H₄³⁺ as a trapezoid: a two-sided bound from Temple's inequality, with the next level bounded by Sturmians

An electron moves around these fixed nuclei, with positions (x, y, z) in bohr:
  1: charge 1 at (−0.305, 0.35, 0)
  2: charge 1 at (−0.305, −0.35, 0)
  3: charge 1 at (0.304, 0.7, 0)
  4: charge 1 at (0.304, −0.7, 0)
E is the ground-state energy. In atomic units, without the constant repulsion between the nuclei, H = −∇²/2 + V, where V is the sum over the nuclei of −(charge)/(distance from the nucleus). Write Δ for ∇².
A variational calculation with many Gaussians gives E ≈ −3.7510 (computed). It guides the search, but the proof does not rely on it. The task is to bound E from both sides, without a basis set. Proved bounds are rounded outwards at each step, and the window comes from the printed bounds.

Let E₁ be the next level among states that are even in y and z, as the lowest one is. On these states (H − E)(H − E₁) ≥ 0, as no level lies between. For a trial state with mean ⟨H⟩ < E₁ and variance σ² = ⟨H²⟩ − ⟨H⟩², that gives
  ⟨H⟩ − σ²/(E₁ − ⟨H⟩) ≤ E ≤ ⟨H⟩ (Temple's inequality).
E₁ may be replaced by a proved lower bound that is still above ⟨H⟩, but not by a variational estimate, which is too high. So first bound E₁ from below.

Let T = (k² − ∇²)/2. By the Birman–Schwinger principle, H has as many levels below −k²/2 as −kT⁻¹V has eigenvalues above k. For one nucleus of charge Z, that operator's eigenvalues are Z/n, and its eigenfunctions are the Sturmians of shell n, which are hydrogen-like orbitals that all have the exponent k. Keep the shells n ≤ N on each nucleus, and raise its other eigenvalues to Z/(N + 1). In the inner product ⟨f|T|g⟩, that gives
  −kT⁻¹V ≤ C + F,
where the number C is the sum of Z/(N + 1) over the nuclei, and F is the sum of Z(1/n − 1/(N + 1)) times the projection on each shell that is kept. F has finite rank, so its eigenvalues are those of a small matrix of the Sturmians' overlaps. These are polynomials times exponentials, such as (1 + kR) exp(−kR) for two 1s Sturmians a distance R apart. If C plus F's second largest eigenvalue on these states is at most k, then E₁ ≥ −k²/2. Each step tries one more shell on each group of nuclei, up to N = 3, and keeps the best if it gains enough. Here are the smallest such k, rounded up, as shells are added, where N is listed for the groups of nuclei {1, 2} and {3, 4}:
  N | size of the matrix | C | k | F's two largest eigenvalues | −k²/2, rounded down
  1, 1 | 2 | 2.000 | 2.29 | 1.062, 0.285 | −2.63
  2, 1 | 5 | 1.667 | 2.16 | 1.405, 0.488 | −2.34
  1, 2 | 5 | 1.667 | 2.09 | 1.393, 0.418 | −2.19 (kept)
  2, 2 | 8 | 1.333 | 1.97 | 1.756, 0.629 | −1.95 (kept)
  1, 3 | 11 | 1.500 | 2.04 | 1.568, 0.540 | −2.09
One more step, not shown, raises the bound by less than 5% of its distance from the computed E, so it is not kept. At k = 1.97, the condition was verified in interval arithmetic, which proves E₁ ≥ −1.95.

Terms that are alike share a coefficient, and are written as sums:
  Σ is over all the nuclei
  Σ_A is over nuclei 1 and 2
  Σ_B is over nuclei 3 and 4
  Σ_K is over the pair (1, 2), 0.70 apart
  Σ_L is over the pairs (1, 3) and (2, 4), 0.70 apart
  Σ_M is over the pair (3, 4), 1.4 apart
Inside a sum, a is the electron's distance from the first nucleus and b from the second. So |∇a| = 1 and Δa = 2/a, and c = ∇a·∇b is the cosine of the angle between the directions to the two nuclei. Also r² = x² + y² + z².

Now take ψ = P, with P a combination of Slater-like functions, so that Hψ = VP − ΔP/2. The variance is the mean square of Hψ/ψ − ⟨H⟩, the deviation of the local energy. The tables of regions show where that is large, but do not steer the search. Each round scans a fixed list of functions, with exponents and constants sized from the variational calculation, skipping any that are nearly combinations of those in use. Of the candidates that do not raise ⟨H⟩ too far, it keeps the one that gives the least σ². The others shown are sampled afterwards, favouring a low σ² or ⟨H⟩ but leaving out near-ties with the one kept. These rounds are only computed, and the last state is then treated rigorously.

Using the computed E, draw an exponent at random near 0.9√(−2E), and round it. Start with equal orbitals on all the nuclei, P = Σ(exp(−2.5a)).
Then ⟨H⟩ ≈ −3.62 and σ² ≈ 3.2. Temple's correction is about 3.2/1.7 ≈ 1.9.

Round 1. The variance comes from these regions:
  region | probability | share of σ² | mean deviation there
  within 0.3 of nucleus 1 or 2 | 11% | 32% | 1.1
  within 0.3 of nucleus 3 or 4 | 8% | 55% | 2.7
  in between | 72% | 13% | −0.4
  over 1 from every nucleus | 9% | under 0.5% | −0.26
Some of the candidates have these Laplacians:
  f = x² exp(−2.5√(0.5 + r²))/(0.5 + r²), Δf = (2/(0.5 + r²) − 17.5x²/((0.5 + r²)√(0.5 + r²)) − 14x²/(0.5 + r²)² + 6.25r²x²/(0.5 + r²)² + 12.5r²x²/((0.5 + r²)²√(0.5 + r²)) + 8r²x²/(0.5 + r²)³) exp(−2.5√(0.5 + r²)).
  f = Σ_M((a − b) exp(−2.5a) + (b − a) exp(−2.5b)), Δf = Σ_M((2/a − 2/b − 10 + 5b/a + 6.25a − 6.25b + 5c) exp(−2.5a) + (−2/a + 2/b − 10 + 5a/b − 6.25a + 6.25b + 5c) exp(−2.5b)).
  f = Σ_L(ab exp(−2a − 2b)), Δf = Σ_L((2a/b + 2b/a − 8a − 8b + 2c + 8ab − 4ac − 4bc + 8abc) exp(−2a − 2b)).
  f = exp(−2.5√(2 + r²)), Δf = (6.25r²/(2 + r²) + 2.5r²/((2 + r²)√(2 + r²)) − 7.5/√(2 + r²)) exp(−2.5√(2 + r²)).
  f = Σ_B(exp(−2.5a)/(2 + a)), Δf = Σ_B((−5/(a(2 + a)) + 6.25/(2 + a) − 2/(a(2 + a)²) + 5/(2 + a)² + 2/(2 + a)³) exp(−2.5a)).
  f = Σ_A(exp(−4a)), Δf = Σ_A((16 − 8/a) exp(−4a)).
  f = Σ_M(ab exp(−1.25a − 1.25b)), Δf = Σ_M((2a/b + 2b/a − 2.5a(2 + c) − 2.5b(2 + c) + 2c + 3.125ab(1 + c)) exp(−1.25a − 1.25b)).
With the coefficients that minimize σ² for each of the 90 candidates, the results include:
  function | its coefficient | ⟨H⟩ | σ²
  x² exp(−2.5√(0.5 + r²))/(0.5 + r²) | 4.4 | −3.603 | 2.89
  Σ_M((a − b) exp(−2.5a) + (b − a) exp(−2.5b)) | 0.37 | −3.712 | 1.64
  Σ_L(ab exp(−2a − 2b)) | 6.0 | −3.690 | 0.319
  exp(−2.5√(2 + r²)) | 38 | −3.673 | 0.328
  Σ_B(exp(−2.5a)/(2 + a)) | −0.92 | −3.673 | 2.32
  Σ_A(exp(−4a)) | −0.30 | −3.606 | 2.58
  Σ_M(ab exp(−1.25a − 1.25b)) | 3.8 | −3.517 | 0.816
Keep Σ_L(ab exp(−2a − 2b)). Rounded, P = Σ(exp(−2.5a)) + 6 Σ_L(ab exp(−2a − 2b)).
Then ⟨H⟩ ≈ −3.69 and σ² ≈ 0.32. Temple's correction is about 0.32/1.7 ≈ 0.19.

Round 2. The variance comes from these regions:
  region | probability | share of σ² | mean deviation there
  within 0.3 of nucleus 1 or 2 | 8% | 19% | −0.7
  within 0.3 of nucleus 3 or 4 | 6% | 17% | 0.5
  in between | 75% | 62% | within ±0.05
  over 1 from every nucleus | 11% | 2% | −0.03
Some of the candidates have these Laplacians:
  f = Σ_K(exp(−2a − 0.5b) + exp(−0.5a − 2b)), Δf = Σ_K((−4/a − 1/b + 4.25 + 2c) exp(−2a − 0.5b) + (−1/a − 4/b + 4.25 + 2c) exp(−0.5a − 2b)).
  f = Σ_M(b² exp(−2.5a) + a² exp(−2.5b)), Δf = Σ_M((6 − 5b²/a + 6.25b² − 10bc) exp(−2.5a) + (6 − 5a²/b + 6.25a² − 10ac) exp(−2.5b)).
  f = Σ_K(ab exp(−2a − 2b)), Δf = Σ_K((2a/b + 2b/a − 8a − 8b + 2c + 8ab − 4ac − 4bc + 8abc) exp(−2a − 2b)).
  f = Σ_L((a + b) exp(−1.25a − 1.25b)), Δf = Σ_L((2/a − 2.5(a + b)/a + 2/b − 2.5(a + b)/b − 5(1 + c) + 3.125(1 + c)(a + b)) exp(−1.25a − 1.25b)).
  f = Σ_L(exp(−1.25a − 2.5b)), Δf = Σ_L((−2.5/a − 5/b + 1.5625(5 + 4c)) exp(−1.25a − 2.5b)).
  f = Σ_L(exp(−2.5a)/(2 + b)), Δf = Σ_L((−5/(a(2 + b)) + 6.25/(2 + b) − 2/(b(2 + b)²) + 5c/(2 + b)² + 2/(2 + b)³) exp(−2.5a)).
With the coefficients that minimize σ² for each of the 89 candidates, the results include:
  function | its coefficient | ⟨H⟩ | σ²
  Σ_K(exp(−2a − 0.5b) + exp(−0.5a − 2b)) | 0.68 | −3.723 | 0.189
  Σ_M(b² exp(−2.5a) + a² exp(−2.5b)) | −0.14 | −3.732 | 0.166
  Σ_K(ab exp(−2a − 2b)) | −0.74 | −3.688 | 0.315
  Σ_L((a + b) exp(−1.25a − 1.25b)) | no gain (meaning under about 1%)
  Σ_L(exp(−1.25a − 2.5b)) | no gain
  Σ_L(exp(−2.5a)/(2 + b)) | 1.0 | −3.712 | 0.228
Keep Σ_M(b² exp(−2.5a) + a² exp(−2.5b)). Rounded, P = Σ(exp(−2.5a)) + 5 Σ_L(ab exp(−2a − 2b)) − 0.14 Σ_M(b² exp(−2.5a) + a² exp(−2.5b)).
Then ⟨H⟩ ≈ −3.732 and σ² ≈ 0.17. Temple's correction is about 0.17/1.8 ≈ 0.094.

Round 3. The variance comes from these regions:
  region | probability | share of σ² | mean deviation there
  within 0.3 of nucleus 1 or 2 | 10% | 23% | −0.2
  within 0.3 of nucleus 3 or 4 | 5% | 10% | 0.1
  in between | 76% | 60% | 0.04
  over 1 from every nucleus | 9% | 7% | −0.21
Some of the candidates have these Laplacians:
  f = Σ_K((a + b) exp(−1.25a − 1.25b)), Δf = Σ_K((2/a − 2.5(a + b)/a + 2/b − 2.5(a + b)/b − 5(1 + c) + 3.125(1 + c)(a + b)) exp(−1.25a − 1.25b)).
  f = exp(−4√(0.5 + r²)), Δf = (16r²/(0.5 + r²) + 4r²/((0.5 + r²)√(0.5 + r²)) − 12/√(0.5 + r²)) exp(−4√(0.5 + r²)).
  f = Σ_K((a − b) exp(−2.5a) + (b − a) exp(−2.5b)), Δf = Σ_K((2/a − 2/b − 10 + 5b/a + 6.25a − 6.25b + 5c) exp(−2.5a) + (−2/a + 2/b − 10 + 5a/b − 6.25a + 6.25b + 5c) exp(−2.5b)).
  f = Σ_L(exp(−2a − 0.5b)), Δf = Σ_L((−4/a − 1/b + 4.25 + 2c) exp(−2a − 0.5b)).
With the coefficients that minimize σ² for each of the 88 candidates, the results include:
  function | its coefficient | ⟨H⟩ | σ²
  Σ_K((a + b) exp(−1.25a − 1.25b)) | 0.23 | −3.733 | 0.161
  exp(−4√(0.5 + r²)) | 5.3 | −3.742 | 0.0750
  Σ_K((a − b) exp(−2.5a) + (b − a) exp(−2.5b)) | 0.17 | −3.736 | 0.126
  Σ_L(exp(−2a − 0.5b)) | 0.20 | −3.733 | 0.161
Keep exp(−4√(0.5 + r²)). Rounded, P = Σ(exp(−2.5a)) + 4.4 Σ_L(ab exp(−2a − 2b)) − 0.12 Σ_M(b² exp(−2.5a) + a² exp(−2.5b)) + 5 exp(−4√(0.5 + r²)).
Then ⟨H⟩ ≈ −3.742 and σ² ≈ 0.076. Temple's correction is about 0.076/1.8 ≈ 0.042.

Round 4. The variance comes from these regions:
  region | probability | share of σ² | mean deviation there
  within 0.3 of nucleus 1 or 2 | 10% | 21% | −0.17
  within 0.3 of nucleus 3 or 4 | 5% | 17% | 0.08
  in between | 77% | 46% | 0.05
  over 1 from every nucleus | 8% | 16% | −0.32
Some of the candidates have these Laplacians:
  f = Σ_B(a³ exp(−2.5a)), Δf = Σ_B((12a − 20a² + 6.25a³) exp(−2.5a)).
  f = Σ_L(ab exp(−1.25a − 1.25b)), Δf = Σ_L((2a/b + 2b/a − 2.5a(2 + c) − 2.5b(2 + c) + 2c + 3.125ab(1 + c)) exp(−1.25a − 1.25b)).
  f = Σ_L((b² − a²) exp(−4b)), Δf = Σ_L((8a²/b − 24b − 16a² + 16ac + 16b²) exp(−4b)).
  f = Σ_M((a² − b²) exp(−6a) + (b² − a²) exp(−6b)), Δf = Σ_M((−36a + 12b²/a + 36a² − 36b² + 24bc) exp(−6a) + (12a²/b − 36b − 36a² + 24ac + 36b²) exp(−6b)).
  f = Σ_K(exp(−3a − 3b)), Δf = Σ_K((−6/a − 6/b + 18 + 18c) exp(−3a − 3b)).
  f = Σ_L(exp(−3a − 3b)), Δf = Σ_L((−6/a − 6/b + 18 + 18c) exp(−3a − 3b)).
With the coefficients that minimize σ² for each of the 87 candidates, the results include:
  function | its coefficient | ⟨H⟩ | σ²
  Σ_B(a³ exp(−2.5a)) | 0.13 | −3.746 | 0.0576
  Σ_L(ab exp(−1.25a − 1.25b)) | 0.27 | −3.746 | 0.0589
  Σ_L((b² − a²) exp(−4b)) | 0.20 | −3.744 | 0.0566
  Σ_L(exp(−2a − 0.5b)) | 0.34 | −3.745 | 0.0634
  Σ_M((a² − b²) exp(−6a) + (b² − a²) exp(−6b)) | no gain
  Σ_K(exp(−3a − 3b)) | 0.19 | −3.743 | 0.0735
  Σ_L(exp(−3a − 3b)) | 0.68 | −3.742 | 0.0534
Keep Σ_L(exp(−3a − 3b)). Rounded, P = Σ(exp(−2.5a)) + 5.3 Σ_L(ab exp(−2a − 2b)) − 0.12 Σ_M(b² exp(−2.5a) + a² exp(−2.5b)) + 6 exp(−4√(0.5 + r²)) + 0.7 Σ_L(exp(−3a − 3b)).
Then ⟨H⟩ ≈ −3.742 and σ² ≈ 0.054. Temple's correction is about 0.054/1.8 ≈ 0.030.

Round 5. The variance comes from these regions:
  region | probability | share of σ² | mean deviation there
  within 0.3 of nucleus 1 or 2 | 10% | 21% | −0.19
  within 0.3 of nucleus 3 or 4 | 6% | 6% | 0.12
  in between | 76% | 50% | 0.05
  over 1 from every nucleus | 8% | 23% | −0.32
Some of the candidates have these Laplacians:
  f = Σ_L(exp(−2.5a)/(1 + b)), Δf = Σ_L((−5/(a(1 + b)) + 6.25/(1 + b) − 2/(b(1 + b)²) + 5c/(1 + b)² + 2/(1 + b)³) exp(−2.5a)).
  f = Σ_K(exp(−1.25a − 1.25b)), Δf = Σ_K((−2.5/a − 2.5/b + 3.125(1 + c)) exp(−1.25a − 1.25b)).
  f = Σ_M(ab exp(−2a − 2b)), Δf = Σ_M((2a/b + 2b/a − 8a − 8b + 2c + 8ab − 4ac − 4bc + 8abc) exp(−2a − 2b)).
  f = Σ_M(exp(−2a − 2b)), Δf = Σ_M((−4/a − 4/b + 8 + 8c) exp(−2a − 2b)).
With the coefficients that minimize σ² for each of the 86 candidates, the results include:
  function | its coefficient | ⟨H⟩ | σ²
  Σ_L(exp(−2.5a)/(2 + b)) | 0.24 | −3.7431 | 0.0509
  Σ_L(exp(−2.5a)/(1 + b)) | 0.15 | −3.7429 | 0.0513
  Σ_K(exp(−1.25a − 1.25b)) | 0.97 | −3.7476 | 0.0253
  Σ_M(ab exp(−2a − 2b)) | no gain
  Σ_M(exp(−2a − 2b)) | −1.1 | −3.7443 | 0.0471
  Σ_K(exp(−2a − 0.5b) + exp(−0.5a − 2b)) | 0.38 | −3.7466 | 0.0346
Keep Σ_K(exp(−1.25a − 1.25b)). Rounded, P = Σ(exp(−2.5a)) + 6.2 Σ_L(ab exp(−2a − 2b)) − 0.08 Σ_M(b² exp(−2.5a) + a² exp(−2.5b)) + 6 exp(−4√(0.5 + r²)) + 1.2 Σ_L(exp(−3a − 3b)) + Σ_K(exp(−1.25a − 1.25b)).
Then ⟨H⟩ ≈ −3.748 and σ² ≈ 0.026. Temple's correction is about 0.026/1.8 ≈ 0.014.

Round 6. The variance comes from these regions:
  region | probability | share of σ² | mean deviation there
  within 0.3 of nucleus 1 or 2 | 11% | 14% | 0.02
  within 0.3 of nucleus 3 or 4 | 5% | 8% | −0.07
  in between | 76% | 53% | 0.03
  over 1 from every nucleus | 8% | 25% | −0.22
Some of the candidates have these Laplacians:
  f = Σ_K(exp(−2a − 2b)), Δf = Σ_K((−4/a − 4/b + 8 + 8c) exp(−2a − 2b)).
  f = Σ_L((a − b) exp(−2.5a)), Δf = Σ_L((2/a − 2/b − 10 + 5b/a + 6.25a − 6.25b + 5c) exp(−2.5a)).
  f = Σ_L(a² exp(−2.5b)), Δf = Σ_L((6 − 5a²/b + 6.25a² − 10ac) exp(−2.5b)).
  f = Σ_K((a − b)² exp(−1.25a − 1.25b)), Δf = Σ_K((4(a − b)/a − 2.5(a − b)²/a − 4(a − b)/b − 2.5(a − b)²/b + 4(1 − c) + 3.125(1 + c)(a − b)²) exp(−1.25a − 1.25b)).
With the coefficients that minimize σ² for each of the 85 candidates, the results include:
  function | its coefficient | ⟨H⟩ | σ²
  Σ_B(a³ exp(−2.5a)) | 0.11 | −3.7494 | 0.0189
  Σ_K(exp(−2a − 2b)) | −0.66 | −3.7479 | 0.0226
  Σ_L((a − b) exp(−2.5a)) | 0.17 | −3.7476 | 0.0189
  Σ_L(a² exp(−2.5b)) | no gain
  exp(−2.5√(2 + r²)) | 6.7 | −3.7500 | 0.0166
  Σ_K((a − b)² exp(−1.25a − 1.25b)) | −0.24 | −3.7477 | 0.0223
Keep exp(−2.5√(2 + r²)). Rounded, P = Σ(exp(−2.5a)) + 5.3 Σ_L(ab exp(−2a − 2b)) − 0.08 Σ_M(b² exp(−2.5a) + a² exp(−2.5b)) + 6 exp(−4√(0.5 + r²)) + 1.2 Σ_L(exp(−3a − 3b)) + Σ_K(exp(−1.25a − 1.25b)) + 7 exp(−2.5√(2 + r²)).
Then ⟨H⟩ ≈ −3.7498 and σ² ≈ 0.017. Temple's correction is about 0.017/1.8 ≈ 0.0094.

Round 7. The variance comes from these regions:
  region | probability | share of σ² | mean deviation there
  within 0.3 of nucleus 1 or 2 | 10% | 22% | −0.09
  within 0.3 of nucleus 3 or 4 | 5% | 13% | −0.14
  in between | 75% | 60% | 0.02
  over 1 from every nucleus | 10% | 5% | −0.01
Some of the candidates have these Laplacians:
  f = Σ_L(exp(−2.5b)/(1 + a)), Δf = Σ_L((−5/(b(1 + a)) + 6.25/(1 + a) − 2/(a(1 + a)²) + 5c/(1 + a)² + 2/(1 + a)³) exp(−2.5b)).
  f = Σ_L(exp(−2a − 2b)), Δf = Σ_L((−4/a − 4/b + 8 + 8c) exp(−2a − 2b)).
  f = Σ_L((b − a) exp(−2.5b)), Δf = Σ_L((−2/a + 2/b − 10 + 5a/b − 6.25a + 6.25b + 5c) exp(−2.5b)).
  f = Σ_B(a exp(−4a)), Δf = Σ_B((2/a − 16 + 16a) exp(−4a)).
With the coefficients that minimize σ² for each of the 83 candidates, the results include:
  function | its coefficient | ⟨H⟩ | σ²
  Σ_L(exp(−2.5b)/(1 + a)) | 0.37 | −3.7501 | 0.0121
  Σ_L(exp(−2a − 2b)) | 2.6 | −3.7506 | 0.00504
  Σ_L((b − a) exp(−2.5b)) | no gain
  Σ_B(a exp(−4a)) | no gain
  Σ_L((a − b) exp(−2.5a)) | 0.19 | −3.7501 | 0.00998
  Σ_K(exp(−3a − 3b)) | −0.24 | −3.7500 | 0.0162
Keep Σ_L(exp(−2a − 2b)). Rounded, P = Σ(exp(−2.5a)) + 4.2 Σ_L(ab exp(−2a − 2b)) − 0.08 Σ_M(b² exp(−2.5a) + a² exp(−2.5b)) + 6 exp(−4√(0.5 + r²)) − 1.5 Σ_L(exp(−3a − 3b)) + 1.7 Σ_K(exp(−1.25a − 1.25b)) + 17 exp(−2.5√(2 + r²)) + 2.6 Σ_L(exp(−2a − 2b)).
Then ⟨H⟩ ≈ −3.7506 and σ² ≈ 0.0052. Temple's correction is about 0.0052/1.8 ≈ 0.0029.
One more round still finds a gain, but only seven rounds were planned, so stop here.

For the last state kept, integration with interval arithmetic on boxes, with separate bounds at the nuclei and far away, gives −3.75079 ≤ ⟨H⟩ ≤ −3.75031 and σ² ≤ 0.00523. Temple's correction is at most 0.00523/1.80 ≤ 0.00291, which proves −3.75370 ≤ E ≤ −3.75031, a window of 0.0034.